A rank-one comparison for the transverse-field Ising model on a graph of six sites and six bonds

Each site has a spin ½ with Pauli matrices X, Y, Z, and a string is a product of these. Enclose the lowest eigenvalue E₀ of
  (a) H = Z₁Z₂ + Z₂Z₃ + Z₃Z₄ + Z₃Z₅ + Z₄Z₅ + 2Z₅Z₆ − 2X₁ − 3X₂ − 3X₃ − 2X₄ − 2X₅ − 3X₆
  (b) H = Z₁Z₂ + Z₂Z₃ + Z₃Z₄ + Z₃Z₅ + Z₄Z₅ + Z₅Z₆ − 2X₁ − 2X₂ − 2X₃ − 2X₄ − 2X₅ − 2X₆
  (c) H = −Z₁Z₂ − 2Z₂Z₃ − Z₃Z₄ − Z₃Z₅ − Z₄Z₅ − 2Z₅Z₆ − 2X₁ − 2X₂ − 2X₃ − 2X₄ − 2X₅ − 3X₆

Bounds, including intermediate ones, are rounded outwards (lower ones down, upper ones up). Percentages come from the rounded numbers as printed.

(a) Write H = T + V, with T the field. Flipping all spins changes neither. In the Z basis and in binary order from all up, with the first spin kept up, V = 7, 3, −1, 3, 3, −1, −1, 3, 1, −3, −3, 1, 1, −3, 1, 5, 3, −1, −5, −1, −1, −5, −5, −1, 1, −3, −3, 1, 1, −3, 1, 5. Adding the two minima gives E₀ ≥ −15 − 5 = −20.

By Perron–Frobenius the ground state is even under that flip, and an even excitation of T's ground state φ reverses at least two X's. In the even sector, T's lowest level is −15 and its next is Δ = 2(2 + 2) = 8 higher, so there T ≥ −7 − 8|φ⟩⟨φ|. With D = V + 9.09, this gives H + 16.09 ≥ D − Δ|φ⟩⟨φ|. As D is positive, the right side is nonnegative just when ⟨φ|D⁻¹|φ⟩ ≤ 1/Δ, and φ weights all configurations equally. Counting equal values of V together, 32⟨φ|D⁻¹|φ⟩ is
  3/4.09 + 6/6.09 + 7/8.09 + 8/10.09 + 5/12.09 + 2/14.09 + 1/16.09 ≤ 3.9946 ≤ 32/8,
which proves E₀ ≥ −16.09.

For an upper bound, take these blocks side by side (unnormalized, with Z = 1 on ↑):
  4|↑↑↑⟩ + 5|↑↑↓⟩ + 6|↑↓↑⟩ + 5|↑↓↓⟩ + 5|↓↑↑⟩ + 6|↓↑↓⟩ + 5|↓↓↑⟩ + 4|↓↓↓⟩ on sites 1, 2 and 3, with ⟨X₁⟩ = ⟨X₃⟩ = 50/51, ⟨X₂⟩ = 49/51, ⟨Z₃⟩ = 0, ⟨Z₁Z₂⟩ = ⟨Z₂Z₃⟩ = −10/51
  2|↑↑↑⟩ + 3|↑↑↓⟩ + 4|↑↓↑⟩ + 3|↑↓↓⟩ + 3|↓↑↑⟩ + 4|↓↑↓⟩ + 3|↓↓↑⟩ + 2|↓↓↓⟩ on sites 4, 5 and 6, with ⟨X₄⟩ = ⟨X₆⟩ = 18/19, ⟨Z₄⟩ = ⟨Z₅⟩ = 0, ⟨X₅⟩ = 17/19, ⟨Z₄Z₅⟩ = ⟨Z₅Z₆⟩ = −6/19
A term's mean is the product of its parts' means in the blocks. This gives ⟨H⟩ = −10/51 − 10/51 − 6/19 + 2·(−6/19) − 2·(50/51) − 3·(49/51) − 3·(50/51) − 2·(18/19) − 2·(17/19) − 3·(18/19) = −5055/323 ≤ −15.6501.

Hence −16.09 ≤ E₀ ≤ −15.6501, a gap of 68% of the trial energy's depth below the lowest level of the field alone (at −15). Numerically (uncertified) E₀ ≈ −15.8403, so the lower bound has 57% of the slack.

(b) Now V = 6, 4, 0, 2, 2, 0, 0, 2, 0, −2, −2, 0, 0, −2, 2, 4, 2, 0, −4, −2, −2, −4, −4, −2, 0, −2, −2, 0, 0, −2, 2, 4. Adding the two minima gives E₀ ≥ −12 − 4 = −16.

In the even sector, T's lowest level is −12 and its next is Δ = 2(2 + 2) = 8 higher, so there T ≥ −4 − 8|φ⟩⟨φ|. With D = V + 8.7, this gives H + 12.7 ≥ D − Δ|φ⟩⟨φ|. Then 32⟨φ|D⁻¹|φ⟩ is
  3/4.7 + 9/6.7 + 10/8.7 + 6/10.7 + 3/12.7 + 1/14.7 ≤ 3.9961 ≤ 32/8,
which proves E₀ ≥ −12.7.

For an upper bound, take these blocks side by side:
  3|↑↑↑⟩ + 4|↑↑↓⟩ + 5|↑↓↑⟩ + 4|↑↓↓⟩ + 4|↓↑↑⟩ + 5|↓↑↓⟩ + 4|↓↓↑⟩ + 3|↓↓↓⟩ on sites 1, 2 and 3, with ⟨X₁⟩ = ⟨X₃⟩ = 32/33, ⟨X₂⟩ = 31/33, ⟨Z₃⟩ = 0, ⟨Z₁Z₂⟩ = ⟨Z₂Z₃⟩ = −8/33
  3|↑↑↑⟩ + 4|↑↑↓⟩ + 5|↑↓↑⟩ + 4|↑↓↓⟩ + 4|↓↑↑⟩ + 5|↓↑↓⟩ + 4|↓↓↑⟩ + 3|↓↓↓⟩ on sites 4, 5 and 6, with ⟨X₄⟩ = ⟨X₆⟩ = 32/33, ⟨Z₄⟩ = ⟨Z₅⟩ = 0, ⟨X₅⟩ = 31/33, ⟨Z₄Z₅⟩ = ⟨Z₅Z₆⟩ = −8/33
This gives ⟨H⟩ = −8/33 − 8/33 − 8/33 − 8/33 − 2·(32/33) − 2·(31/33) − 2·(32/33) − 2·(32/33) − 2·(31/33) − 2·(32/33) = −412/33 ≤ −12.4848.

Hence −12.7 ≤ E₀ ≤ −12.4848, a gap of 44% of the trial energy's depth below the lowest level of the field alone (at −12). Numerically E₀ ≈ −12.6732, so the upper bound has 88% of the slack.

(c) Now V = −8, −4, 0, −4, −4, 0, 0, −4, 0, 4, 4, 0, 0, 4, 0, −4, −2, 2, 6, 2, 2, 6, 6, 2, −2, 2, 2, −2, −2, 2, −2, −6. Adding the two minima gives E₀ ≥ −13 − 8 = −21.

In the even sector, T's lowest level is −13 and its next is Δ = 2(2 + 2) = 8 higher, so there T ≥ −5 − 8|φ⟩⟨φ|. With D = V + 9.85, this gives H + 14.85 ≥ D − Δ|φ⟩⟨φ|. Then 32⟨φ|D⁻¹|φ⟩ is
  1/1.85 + 1/3.85 + 5/5.85 + 5/7.85 + 7/9.85 + 7/11.85 + 3/13.85 + 3/15.85 ≤ 3.9992 ≤ 32/8,
which proves E₀ ≥ −14.85.

For an upper bound, start from the state with X₁ = X₂ = X₃ = X₄ = X₅ = X₆ = 1. With c = cos θ and s = sin θ, U = exp(iθG/2) has U†PU = cP + i·sPG if P anticommutes with G. Apply U in turn for
  G = Y₂Z₃, c₁ = 15/17, s₁ = 8/17
  G = Z₅Y₆, c₂ = 12/13, s₂ = 5/13
  G = Z₃Y₄, c₃ = 24/25, s₃ = 7/25
  G = Z₃Y₅, c₄ = 24/25, s₄ = 7/25
Only products of the fixed strings have nonzero means in the starting state, so ⟨Z₁Z₂⟩ = 0, ⟨Z₂Z₃⟩ = s₁ = 8/17, ⟨Z₃Z₄⟩ = s₃ = 7/25, ⟨Z₃Z₅⟩ = c₂s₄ = 84/325, ⟨Z₄Z₅⟩ = c₂s₃s₄ = 588/8125, ⟨Z₅Z₆⟩ = s₂c₄ = 24/65, ⟨X₁⟩ = 1, ⟨X₂⟩ = c₁ = 15/17, ⟨X₃⟩ = c₁c₃c₄ = 1728/2125, ⟨X₄⟩ = c₃ = 24/25, ⟨X₅⟩ = c₂c₄ = 288/325, ⟨X₆⟩ = c₂ = 12/13. This gives ⟨H⟩ = −2·(8/17) − 7/25 − 84/325 − 588/8125 − 2·(24/65) − 2 − 2·(15/17) − 2·(1728/2125) − 2·(24/25) − 2·(288/325) − 3·(12/13) ≤ −14.1430.

Hence −14.85 ≤ E₀ ≤ −14.1430, a gap of 62% of the trial energy's depth below the lowest level of the field alone (at −13). Numerically E₀ ≈ −14.5297, so the upper bound has 55% of the slack.